Rydberg blockade on a 15-site patch of the Lieb lattice, at detuning Δ = 1

15 atoms sit on a square grid of spacing 1 (dots are empty):
  .  .  .  .  1  .
  .  .  .  .  2  .
  .  .  .  3  4  5
  .  .  6  .  7  .
  8  9 10 11 12 13
  .  . 14  . 15  .
A radius of 1.6 blockades 27 pairs. No such pair may be doubly excited. In units of half the Rabi frequency, H = −Σ σˣᵢ − Δk on the allowed configurations, where k counts excited atoms and Δ = 1. Bound the lowest energy E₀.

Bounds, including those on Hψ/ψ, ⟨k⟩ and the cliques' levels, are rounded outwards (lower ones down, upper ones up). Widths come from the printed bounds.

Keeping the blockade only inside the cliques {1,2}, {3,6}, {4,5,7}, {8,9}, {10,11,14}, {12,13,15} enlarges the space, which can only lower the energy. Each clique is then a superatom whose drive grows as √size, with lowest level −(1 + √(1 + 4×3))/2 > −2.303 and −(1 + √(1 + 4×2))/2 = −2, so E₀ ≥ −3×2.303 − 3×2 = −12.909.

Off-diagonal elements are ≤ 0, so E₀ ≥ min Hψ/ψ for any ψ > 0 (Barta). The N(k) configurations with k excitations leave at most F(k) atoms free to be excited. Take ψ = 0.8ᵏ. Then Hψ/ψ (last column) is lowest for an excited set that leaves the most free:
k | N | such a set | its free atoms | F | −k/0.8 − k − 0.8F ≥
0 | 1 | {} | {1…15} | 15 | −12
1 | 15 | {1} | {3…15} | 13 | −12.65
2 | 78 | {1,8} | {3…7,10…15} | 11 | −13.3
3 | 176 | {1,3,5} | {8…15} | 8 | −13.15
4 | 180 | {1,3,5,8} | {10…15} | 6 | −13.8
5 | 86 | {1,3,5,8,10} | {12,13,15} | 3 | −13.65
6 | 16 | {1,3,5,8,10,12} | {} | 0 | −13.5
So this ψ gives E₀ ≥ −13.80. From above, ψ = 1ᵏ weights the rows by N×1ᵏ ≈ 1, 15, 78, 176, 180, 86, 16. The unrounded weights give ⟨k⟩ ≥ 3.5235, so E₀ ≤ −(1 + 2/1)⟨k⟩ ≤ −10.57.

Now let ψ be any function of k. Barta gives E₀ ≥ −13.52 if every ratio r(k) = ψ(k+1)/ψ(k) has F(k)r(k) ≤ 13.52 − k − k/r(k−1). Rounding each down:
  r(0) = 13.52/15 → 0.901
  r(1) = (13.52 − 1 − 1/0.901)/13 → 0.877
  r(2) = (13.52 − 2 − 2/0.877)/11 → 0.839
  r(3) = (13.52 − 3 − 3/0.839)/8 → 0.868
  r(4) = (13.52 − 4 − 4/0.868)/6 → 0.818
  r(5) = (13.52 − 5 − 5/0.818)/3 → 0.802
and finally 13.52 − 6 − 6/0.802 ≈ 0.039 ≥ 0. This is a tridiagonal eigenproblem with squared off-diagonals (k+1)F(k) = 15, 26, 33, 32, 30, 18. Rayleigh's upper bound replaces F(k) by its mean (k+1)N(k+1)/N(k), giving 15, 2²×78/15 ≈ 20.8, 3²×176/78 ≈ 20.3, 4²×180/176 ≈ 16.4, 5²×86/180 ≈ 11.9, 6²×16/86 ≈ 6.70.

Or each excited atom brings its own factor:
atoms | neighbours | factor | true occupation ≈
1, 8 | 1: {2} | 1.14 | 0.69
5, 14 | 5: {2,4,7} | 0.98 | 0.49
13, 15 | 13: {7,12,15} | 0.77 | 0.23
2, 9 | 2: {1,3,4,5} | 0.78 | 0.02
3, 6 | 3: {2,4,6,7} | 0.98 | 0.31
4, 10 | 4: {2,3,5,7} | 0.59 | 0.11
12 | 12: {7,11,13,15} | 0.77 | 0.16
7, 11 | 7: {3,4,5,11,12,13} | 0.78 | 0.04
Of the 552 configurations, none is worse than the first of these three:
  none excited, all free: −2×1.14 − 4×0.78 − 4×0.98 − 2×0.59 − 3×0.77 ≥ −12.810
  {1,3,5,8,10} excited, {12,13,15} free: −5 − 2/1.14 − 2/0.98 − 1/0.59 − 3×0.77 ≥ −12.801
  {1,3,5,8,10,13} excited, none free: −6 − 2/1.14 − 2/0.98 − 1/0.59 − 1/0.77 ≥ −12.789
So E₀ ≥ −12.810, against −13.80 with one factor.

Barta's and Rayleigh's bounds, each optimized separately, with parameters counted after symmetry and widths relative to the 5.3193 that driving provably gains below −6:
  ψ(k), from the two tridiagonal eigenvalues (6 parameters): [−13.5140, −10.6388], 54%
  a factor per excited atom (8 parameters): [−12.7930, −11.2526], 29%
  × a function of k (13 parameters): [−12.2921, −11.2572], 19%
  × a factor per free atom (19 parameters, 0.2 s): [−11.5897, −11.3113], 5.2%
  × pair factors at distance 2 in the blockade graph (33 parameters, 0.2 s): [−11.4926, −11.3134], 3.4%
  eigenvector (all 552 configurations): [−11.3194, −11.3193]

Elsewhere ψ(k) gives [−3.37, −3.06] at Δ = −4, [−9.94, −7.70] at Δ = 0, [−17.84, −14.93] at Δ = 2 and [−120.90, −120.33] at Δ = 20. For large Δ the ends approach −6Δ − 18/Δ and −6Δ − 6.70/Δ.